Stability against breakup of charges (+3, −1, −1, −1) of masses (∞, 5, 5, 1) in a plane

Four point charges move in a continuous plane, with H = Σ pᵢ²/2mᵢ + Σᵢ<ⱼ qᵢqⱼ/rᵢⱼ and ħ = 1. Particles 1 to 4 have charges +3, −1, −1, −1 and masses ∞, 5, 5, 1. E is the bottom of the spectrum, with identical particles symmetric in space. Labels such as 12 name groups of particles. Is there a bound state, and by how much?

All bounds are rounded outwards (lower ones down, upper ones up). Percentages come from the printed numbers and, except the first trial function's, are rounded down.

By the HVZ theorem the continuum starts at the lowest breakup into two fragments. A trial energy proves binding only against lower bounds on those. A fragment with no attraction counts as 0, and a pair with attraction −g/r and ν = 1/mᵢ + 1/mⱼ has −2g²/ν. Triples are bounded below by a verified local energy (Barta) or by their pairs. Upper bounds come from Gaussians or from their own breakups. Rounded outwards:
12, 13: g = 3, ν = 0.2, energy −90
14: g = 3, ν = 1, energy −18
123: [−148.080, −147.750], at least 64% below its pair 12
124, 134: [−98.661, −98.467], at least 9.4% below its pair 12

The breakups, up to symmetry, are:
fragments | their charges | energy
123 + 4 | +1, −1 | [−148.080, −147.750]
124 + 3 | +1, −1 | [−98.661, −98.467]
12 + 34 | +2, −2 | −90
14 + 23 | +2, −2 | −18
234 + 1 | −3, +3 | 0
The lowest is 123 + 4. If the lowest breakup has oppositely charged fragments, their 1/r tail binds them. Here every breakup is of that type. So the system is bound whatever a trial function gives.

A first trial function is exp(−Σ aᵢⱼrᵢⱼ²), with a₁₂ = a₁₃ = 270, a₁₄ = 1.6 and the rest zero. Its kinetic energy is Σaν ≈ (2 × 270 × 0.2 + 1.6 × 1) ≈ 109.6. Each ⟨1/r⟩ is √(2π/Ω), where Ω is the pair's resistance in a network of conductances aᵢⱼ: Ω₁₂ = Ω₁₃ = 0.003704, Ω₁₄ = 0.6250, Ω₂₃ = 0.007407, Ω₂₄ = Ω₃₄ = 0.6287. The potential energy is −6 × 41.19 − 3 × 3.171 + 29.13 + 2 × 3.161 ≈ −221.2. The total, about −111.6, is 25% short of −148.080.

Sums of such Gaussians, symmetrized and with every aᵢⱼ locally optimized as a random search adds terms, under a growing cap on their widths, give in ball arithmetic the upper bounds U. Margins are relative, and rounded down.
Gaussians | U | margin below −148.080 | below −147.750 (no proof) | seconds
1 | −125.9 | −15.0% | −14.8% | 0.04
3 | −146.7 | −0.932% | −0.711% | 0.1
8 | −149.1 | 0.688% | 0.913% | 0.4
20 | −149.862 | 1.20% | 1.42% | 1.3
60 | −150.024 | 1.31% | 1.53% | 3.3
200 | −150.034 | 1.31% | 1.54% | 11

U first passes −148.080 with eight Gaussians. The system is bound, by at least 1.95. A separate splitting of H into triples gives E ≥ −151.21, so the binding energy is at most 3.46.

In the last trial state (⟨1/r⟩ is rounded so as to raise the energy, and ⟨r⟩ is uncertified):
pairs | qᵢqⱼ | ⟨1/r⟩ | ⟨r⟩ | ⟨r⟩ of the pair alone
12, 13 | −3 | 54.019 | 0.0383 | 0.0333
14 | −3 | 4.6416 | 0.451 | 0.167
23 | +1 | 29.145 | 0.0583 | –
24, 34 | +1 | 4.4152 | 0.454 | –